Bosons with frustrated hopping on the cross-linked ladder at filling 1/2

Each site of the infinite cross-linked ladder (two legs, with both diagonals in every square) holds any number of bosons, n = b†b. A site has 2 leg bonds, 1 rung bond and 2 diagonal bonds.
H = Σ_leg K_ij + Σ_rung K_ij + Σ_diagonal K_ij + Σ u_i, with K_ij = b_i†b_j + h.c. and u = 30n(n − 1).
Bound e, the lowest energy per site at mean density ⟨n⟩ = 1/2.

Bounds and percentage ranges are rounded outwards (lower ends down, upper ends up). Gaps and other percentages come from the printed numbers.

Anderson's bound writes H as a sum of overlapping cluster Hamiltonians h, each at least its lowest level. Single bonds need no chemical potential here. Each h conserves N = Σ n, so small N can be diagonalized (levels at or near the minimum are rounded down, to certified floors). For the tail of large N, h is bounded by a sum of one-site floors, since ±K_ij ≤ n_i + n_j.
A leg bond has h = K₁₂ + 0.2(u₁ + u₂). On |0, 2⟩, |1, 1⟩, |2, 0⟩ it is [12, √2, 0; √2, 0, √2; 0, √2, 12]. For N = 0…2 the lowest levels are 0, −1.0001, −0.325. For whole n the floor is 6n² − 7n ≥ 10n − 11 on each end, so h ≥ 10N − 22, which is at least 8 from N = 3 on.
A rung bond has the same h as a leg bond.
A diagonal bond has the same h as a leg bond.
So e ≥ −1.0001 + 1/2 × (−1.0001) − 1.0001 ≥ −2.501.

For the star of bonds around a site, let h be 0.5u + 0.31n at the centre, plus the mean of 0.2u + 0.13n + K over its 2 leg neighbours, plus 0.1u + 0.06n + 0.5K for its rung neighbour, plus the mean of 0.2u + 0.13n + K over its 2 diagonal neighbours. For N = 0…6 the lowest levels are 0, −0.938, −1.237, −1.3168, −1.213, −0.889, 0.127. For whole n the floor is 15n² − 17.19n ≥ 5n − 7.19 on the centre, 3n² − 3.435n ≥ 5n − 5.435 on each of 2 tips, 3n² − 3.44n ≥ 5n − 5.44 on one tip and 3n² − 3.435n ≥ 5n − 5.435 on each of 2 tips, so h ≥ 5N − 34.37, which is at least 0.63 from N = 7 on. The stars add up to H with u replaced by u + 0.63n, so e ≥ −0.315 − 1.3168 ≥ −1.632.

Trial states bound e from above. The best Gutzwiller product of one-site states that was found has probabilities P(0), P(1), … ≈ 0.501, 0.499, <0.001, … with |⟨b⟩| = 0.53; its phases are optimized over a 4-site cell. From its unrounded amplitudes, on-site energy 0.039 and hopping −0.827 give e ≤ −0.788. Products of clusters of 2 sites, holding 1/2 of the leg bonds, give −0.819. Matrix-product states of bond dimension 2, 4, 8 and 12 give −0.859, −0.910, −0.914 and −0.915.

In the table, a cluster's bonds first have equal weights within a class, each with its share of its ends. Then each u, n and bond gets its own weight. The chemical potential is optimized for every entry. Sectors up to the listed N (lower for a row's smaller clusters) are certified one by one. A star's rim is the bonds among its tips. A 4-clique is four mutually bonded sites, and also counts as two triangles on one bond. Gaps from the reweighted bounds to −0.915 are relative to T = 0.955, the size of the hopping energy in the matrix-product state.
clusters | sites | N ≤ | states in the largest sector | e ≥ (equal) | e ≥ (reweighted) | gap | seconds
bonds | 2, 2, 2 | 24 | 25 | −2.501 | −2.501 | 166% | 0.4
pairs of adjacent bonds of one class + rung bonds | 3, 3, 2 | 5 | 21 | −1.993 | −1.978 | 111% | 0.2
triangles | 3 | 5 | 21 | −1.221 | −1.205 | 30% | 0.1
4-cliques | 4 | 6 | 84 | −1.204 | −1.204 | 30% | 0.05
two triangles on one bond | 4, 4, 4 | 6 | 84 | −1.216 | −1.204 | 30% | 0.5
stars | 6 | 9 | 2002 | −1.632 | −1.632 | 75% | 5
stars with their rims | 6 | 9 | 2002 | −1.009 | −1.006 | 9.5% | 5

Once averaged over the lattice's symmetries, a state has the same ⟨n⟩, ⟨u⟩ and ⟨K⟩ throughout each class, and reweighting exploits that. The optimum of the equally weighted stars with their rims has these uncertified averages:
part | averages | its best share of the class's u or K
α: 2 sites of degree 5 | ⟨n⟩ = 0.50, ⟨u⟩ = 0.060 | 0.59
β: 4 sites of degree 3 | ⟨n⟩ = 0.50, ⟨u⟩ = 0.030 | 0.41
4 leg bonds α–β | ⟨K⟩ = −0.66 | 1.00
1 rung bond α–α | ⟨K⟩ = 0.53 | 0.22
4 diagonal bonds α–β | ⟨K⟩ = −0.66 | 1.00
2 rung bonds β–β | ⟨K⟩ = 0.55 | 0.78
After reweighting, ⟨u⟩ = 0.043 on sites, ⟨K⟩ = −0.66 on leg bonds, ⟨K⟩ = 0.54 on rung bonds and ⟨K⟩ = −0.66 on diagonal bonds. Leaving the weights of n, of u or of the bonds unoptimized gives −1.006, −1.008 or −1.007. With all weights free, also making equivalent sites agree on every P(n) up to n = 4 adds nothing visible. At the reweighted optimum (−1.006) the 6-site cluster has N = 3, and P(n) ≈ 0.501, 0.498, 0.001, <0.001, … on a site of degree 5, against 0.501, 0.499, <0.001, … in the matrix-product state. Thus −1.006 ≤ e ≤ −0.915, and the Gutzwiller bound is too high by 13% to 23% of T.

With the hopping scaled by s, using reweighted stars with their rims:
s | e ≥ | Gutzwiller e ≤ | its largest |⟨b⟩|
1/4 | −0.243 | −0.189 | 0.51
1/2 | −0.492 | −0.384 | 0.51
3/4 | −0.746 | −0.583 | 0.52
5/4 | −1.271 | −0.997 | 0.53
3/2 | −1.540 | −1.211 | 0.54
2 | −2.092 | −1.655 | 0.55
As e is concave in s, the true hopping energy at s = 1 is at least (−2.092 + 0.915)/1 = −1.177 and at most (−0.915 + 0.243)/0.75 = −0.896.